Sturmian bounds for Li₂H₇¹²⁺ as a centred hexagonal bipyramid

Nucleus 1 (charge 1) is at (0,0,0); nuclei 2–7 (charge 1) are at height z = 0, 1.2 from the z axis, at azimuths 0°, 60°, …, 300°; nucleus 8 (charge 3) is at (0,0,1.2); nucleus 9 (charge 3) is at (0,0,−1.2). They are held fixed. An electron in ℝ³, at distances r₁, …, r₉ from them, has H = −½Δ − 1/r₁ − … − 1/r₇ − 3/r₈ − 3/r₉ in atomic units. We enclose its ground energy E.

Bounds are rounded outwards (lower ones down, upper ones up), and the ratios Mv/v up for E's lower bound and down for its upper one. Gaps and percentages of −E come from the printed bounds.

The point group D₆h makes the sites within {2–7} and {8,9} equivalent. The table gives the distances Rᵢⱼ, the potential of the other charges Zⱼ, and ⟨H⟩ (rounded up) in each nucleus's own 1s orbital. Distances, overlaps and matrices are shown rounded, but used unrounded.
site | to 1 | to 2–7 | to 8,9 | Σ Zⱼ/Rᵢⱼ | 1s energy
1 | – | 1.2 (×6) | 1.2 (×2) | 10.0 | −8.50
2 | 1.2 | 1.2 (×2), 2.08 (×2), 2.4 | 1.70 (×2) | 7.41 | −7.03
8 | 1.2 | 1.70 (×6) | 2.4 | 5.62 | −10.1
Site 8 gives E ≤ −10.1, and merging all 13 units of charge gives E ≥ −84.5.

In the inner product of −½Δ + k²/2, k/rᵢ = Σₙ Pᵢₙ/n, where Pᵢₙ projects on the n² Sturmians of shell n about site i (hydrogen orbitals, all with exponent k). So H ≥ −k²/2 exactly when K = Σ ZᵢPᵢₙ/n is at most k (Birman–Schwinger). Past shell N, replacing 1/n by 1/(N+1) raises K and gives a lower bound on E, while replacing it by 0 gives an upper bound. As Σₙ Pᵢₙ = 1, either leaves a finite matrix.

For N = 1, K ≤ 6.5 + ½Σ ZᵢPᵢ₁, and that sum's nonzero eigenvalues are those of Mᵢⱼ = S(Rᵢⱼ)Zⱼ, with the overlap S(R) = (1+kR)e^(−kR). For a positive v, the top one lies between the least and greatest (Mv)ᵢ/vᵢ (Collatz–Wielandt). At k = 8.1, S(1.2) = 0.00064 and the rest are under 0.0005. With v = 1 the greatest ratio is 3.001. So K ≤ 6.5 + 3.001/2 ≤ 8.1, and E ≥ −32.805.
For the upper bound, K ≥ Σ ZᵢPᵢ₁. At k = 3.05, S(1.2) = 0.120, S(1.70) = 0.035, S(2.08) = 0.013 and S(2.4) = 0.0055. Here are M, with its columns summed over equivalent sites, and a v:
M | 1 | 2–7 | 8,9 | v | Mv/v
1 | 1 | 0.719 | 0.719 | 1 | 3.158
2 | 0.120 | 1.271 | 0.209 | 0 | –
8 | 0.120 | 0.209 | 3.017 | 3 | 3.056
So K reaches 3.056 ≥ 3.05, and E ≤ −4.65125.

More shells, with k tuned, give these bounds in interval arithmetic. Only functions invariant under D₆h are needed, as the ground state is positive.
N | functions | tail 13/(N+1) | lower | upper | gap/(−E) | time
1 | 3 | 13/2 | −32.1 | −4.7 | 258% | 20 ms
2 | 8 | 13/3 | −20.1 | −5.7 | 136% | 10 ms
3 | 17 | 13/4 | −15.2 | −7.6 | 72% | 10 ms
4 | 29 | 13/5 | −12.8 | −9.2 | 34% | 10 ms
6 | 67 | 13/7 | −11.11 | −10.24 | 8.2% | 20 ms
8 | 131 | 13/9 | −10.81 | −10.42 | 3.7% | 30 ms
12 | 356 | 1 | −10.68 | −10.55 | 1.2% | 0.1 s
16 | 753 | 13/17 | −10.648 | −10.591 | 0.54% | 0.5 s
20 | 1367 | 13/21 | −10.638 | −10.606 | 0.30% | 2.0 s
From N = 12 to 20 the gap falls like N^−2.7. The upper bound passes site 8's −10.1 by N = 6. An uncertified Ritz calculation in 405 Gaussians gives −10.625.

A cut only misprices the weight beyond it. Here, uncertified, are the N = 20 trial state's weights ⟨Pᵢₙ⟩ in percent, the Gaussians' ⟨1/rᵢ⟩ = −∂E/∂Zᵢ, and the same derivative of the N = 2 lower bound.
site | n=1 | 2 | 3 | 4 | 5 | 6 | n>6 | ⟨1/rᵢ⟩ | at N=2
1 | 14.8 | 24.1 | 25.2 | 16.4 | 9.6 | 1.5 | 8.4 | 1.24 | 2.11
2 | 0.8 | 5.0 | 16.4 | 27.4 | 23.2 | 10.9 | 16.3 | 0.695 | 2.11
8 | 28.4 | 11.6 | 9.7 | 11.5 | 10.8 | 8.1 | 19.9 | 1.37 | 4.22
So ⟨−½Δ⟩ ≈ −10.62 + 1.24 + 6×0.695 + 6×1.37 ≈ 3.0. Cutting only some sites from 16 shells to 2 drops the lower bound from −10.65 to −14.76 for {2–7} (39% of −E), −12.68 for {8,9} (19%) and −10.84 for {1} (1.8%).

Multiplying every length by t, at N = 16, with the nuclear repulsion U ≥ 44.09/t:
t | E | gap/(−E) | E + U at least
0.25 | [−29.7501, −29.7444] | 0.019% | 146
0.5 | [−18.0622, −18.0522] | 0.055% | 70.1
0.75 | [−13.209, −13.186] | 0.17% | 45.5
1 | [−10.648, −10.591] | 0.54% | 33.4
1.25 | [−9.23, −9.09] | 1.5% | 26.0
1.5 | [−8.41, −8.17] | 2.9% | 20.9
2 | [−7.51, −7.08] | 6.1% | 14.5
E rises with t (Lieb–Simon), so each row's lower bound holds out to the next, starting from −84.5 at t = 0. That keeps E + U above Li²⁺'s −4.5 for all t ≤ 2.